XY square-lattice fragment of six spins with a mode that stretches two bonds

With Pauli matrices X, Y, Z, and no cut-off on the quanta, whose energy is the unit,
H = h + a†a + gV(a + a†), g = 0.2,
h = 0.5(X₁X₂ + Y₁Y₂ + X₂X₃ + Y₂Y₃ + X₂X₆ + Y₂Y₆ + X₃X₄ + Y₃Y₄ + X₄X₅ + Y₄Y₅ + X₄X₆ + Y₄Y₆),
V = X₁X₂ + Y₁Y₂ + X₄X₆ + Y₄Y₆.
Enclose the lowest energy E.

Bounds are rounded outwards (lower ones down, upper ones up). Gaps come from the printed numbers.

h has the lowest level −3.811. With |A|² = A†A, dropping |a + gV|² leaves h − 0.04V² ≥ −4.193, where
V² = 4 − 2(Z₁Z₂ + Z₄Z₆) + 2(X₁X₂X₄X₆ + X₁X₂Y₄Y₆ + Y₁Y₂X₄X₆ + Y₁Y₂Y₄Y₆).
The bound ignores the commutators
C = [h, V] = −i(X₁Z₂Y₃ − Y₁Z₂X₃ + X₁Z₂Y₆ − Y₁Z₂X₆ − X₂Y₄Z₆ + Y₂X₄Z₆ − X₃Z₄Y₆ + Y₃Z₄X₆ − Z₄X₅Y₆ + Z₄Y₅X₆),
D = [V, C] = −2(X₂X₃ + Y₂Y₃ + X₃X₄ + Y₃Y₄ + X₄X₅ + Y₄Y₅) − 4(X₂X₆ + Y₂Y₆) + 4(X₁Z₂X₄Z₆ + Y₁Z₂Y₄Z₆),
C†C = 10 − 2(Z₁Z₃ + Z₁Z₆ + Z₂Z₄ − X₃X₅ − Y₃Y₅ − X₃X₆ − Y₃Y₆ + Z₃Z₆ + Z₅Z₆) − 2(X₁Z₂X₃Z₄ + Y₁Z₂Y₃Z₄ + X₁Z₂Z₄X₅ + Y₁Z₂Z₄Y₅ − X₁X₂X₄X₆ − X₁Y₂Y₄X₆ − X₁Z₂Z₄X₆ − Y₁X₂X₄Y₆ − Y₁Y₂Y₄Y₆ − Y₁Z₂Z₄Y₆ − X₂X₃X₄X₆ − X₂Y₃X₄Y₆ − Y₂X₃Y₄X₆ − Y₂Y₃Y₄Y₆ − X₂X₄X₅X₆ − X₂X₄Y₅Y₆ − Y₂Y₄X₅X₆ − Y₂Y₄Y₅Y₆) − 2(X₁Z₂Y₃Z₄X₅Y₆ − X₁Z₂Y₃Z₄Y₅X₆ − Y₁Z₂X₃Z₄X₅Y₆ + Y₁Z₂X₃Z₄Y₅X₆).

Eigenstates have ⟨[H, Va]⟩ = ⟨(C − V)a − gV²⟩ = 0. Adding cg times this and its adjoint turns the square into |a + g(1 − c)V − gcC|², and leaves h − g²[(1 + c²)V² − c(1 − c)D + c²C†C]. Its lowest level, a lower bound on E for any c, is at least −4.171 at c = 0.05, −4.159 at 0.1, −4.155 at 0.15, −4.161 at 0.2 and −4.177 at 0.25 (near the best of eleven values tried, 20 ms in all). For c = 0.15 the operator is
h − 0.0409V² + 0.0051D − 0.0009C†C = −0.1726 + 0.5(X₁X₂ + Y₁Y₂ + X₄X₆ + Y₄Y₆) + 0.0818(Z₁Z₂ + Z₄Z₆) + 0.0018(Z₁Z₃ + Z₁Z₆ + Z₂Z₄ − X₃X₅ − Y₃Y₅ − X₃X₆ − Y₃Y₆ + Z₃Z₆ + Z₅Z₆) + 0.4898(X₂X₃ + Y₂Y₃ + X₃X₄ + Y₃Y₄ + X₄X₅ + Y₄Y₅) + 0.4796(X₂X₆ + Y₂Y₆) + 0.0018(X₁Z₂X₃Z₄ + Y₁Z₂Y₃Z₄ + X₁Z₂Z₄X₅ + Y₁Z₂Z₄Y₅ − X₁Y₂Y₄X₆ − X₁Z₂Z₄X₆ − Y₁X₂X₄Y₆ − Y₁Z₂Z₄Y₆ − X₂X₃X₄X₆ − X₂Y₃X₄Y₆ − Y₂X₃Y₄X₆ − Y₂Y₃Y₄Y₆ − X₂X₄X₅X₆ − X₂X₄Y₅Y₆ − Y₂Y₄X₅X₆ − Y₂Y₄Y₅Y₆) − 0.0836(X₁X₂X₄X₆ + Y₁Y₂Y₄Y₆) − 0.0818(X₁X₂Y₄Y₆ + Y₁Y₂X₄X₆) + 0.0204(X₁Z₂X₄Z₆ + Y₁Z₂Y₄Z₆) + 0.0018(X₁Z₂Y₃Z₄X₅Y₆ − X₁Z₂Y₃Z₄Y₅X₆ − Y₁Z₂X₃Z₄X₅Y₆ + Y₁Z₂X₃Z₄Y₅X₆).

The adiabatic bound works with the coordinate q = (a + a†)/2 instead. The zero-point energy of an oscillator of frequency κ gives a†a ≥ (1 − κ²)q² − (1 − κ)/2, and what is left can be minimized at each q. The lowest level of h + 0.4qV is concave in q, so it lies above its chords, and its slope is at most 1.6 in size. At q = −1, −0.8, …, 1 it is at least −2.905, −3.061, −3.231, −3.413, −3.607, −3.811, −4.024, −4.246, −4.475, −4.712, −4.954. With κ = 0.45 the worst piece is −3.764 − 1.185q + 0.7975q² − 0.275, at q ≈ 0.743, so E ≥ −4.480. A finer and wider grid gives −4.478 at κ = 0.45, and a coherent state at q = 0.6 gives E ≤ −4.114.

Ritz gives −4.056 with 1 quantum, −4.117 with 2 and −4.13241 with 4. From below, E ≥ x if every 64×64 pivot Fₙ = h + n − x − (n + 1)g²VFₙ₊₁⁻¹V is positive, where a completed square shows Fₙ ≥ n/2 for large n. With that and Ritz at 16 quanta, E is in [−4.1326801, −4.1326800] (70 ms). Relative to the shift from h's level (≈ 0.322) the gaps are 19% (square), 6.9% (commutator) and 107% (adiabatic).

uncertified means | h | V² | D | C†C
lowest level at c = 0 | −3.79 | 10.08 | 13.31 | 22.41
at c = 0.15 | −3.78 | 10.20 | 13.03 | 22.54
Ritz state, with ⟨a†a⟩ ≈ 0.34 | −3.77 | 10.22 | 12.79 | 22.75

As g varies, with the lower bounds on the left:
g | square | commutator (c) | adiabatic (κ) | E | coherent state
0.05 | −3.834 | −3.831 (0.15) | −3.949 (0.88) | [−3.830, −3.829] | −3.827
0.1 | −3.903 | −3.892 (0.15) | −4.102 (0.75) | [−3.886, −3.885] | −3.880
0.15 | −4.021 | −3.998 (0.15) | −4.275 (0.6) | [−3.985, −3.984] | −3.973
0.2 | −4.193 | −4.155 (0.15) | −4.478 (0.45) | [−4.133, −4.132] | −4.114
0.3 | −4.728 | −4.660 (0.15) | −5.025 (0.25) | [−4.616, −4.615] | −4.586
0.4 | −5.571 | −5.482 (0.1) | −5.866 (0.1) | [−5.424, −5.423] | −5.394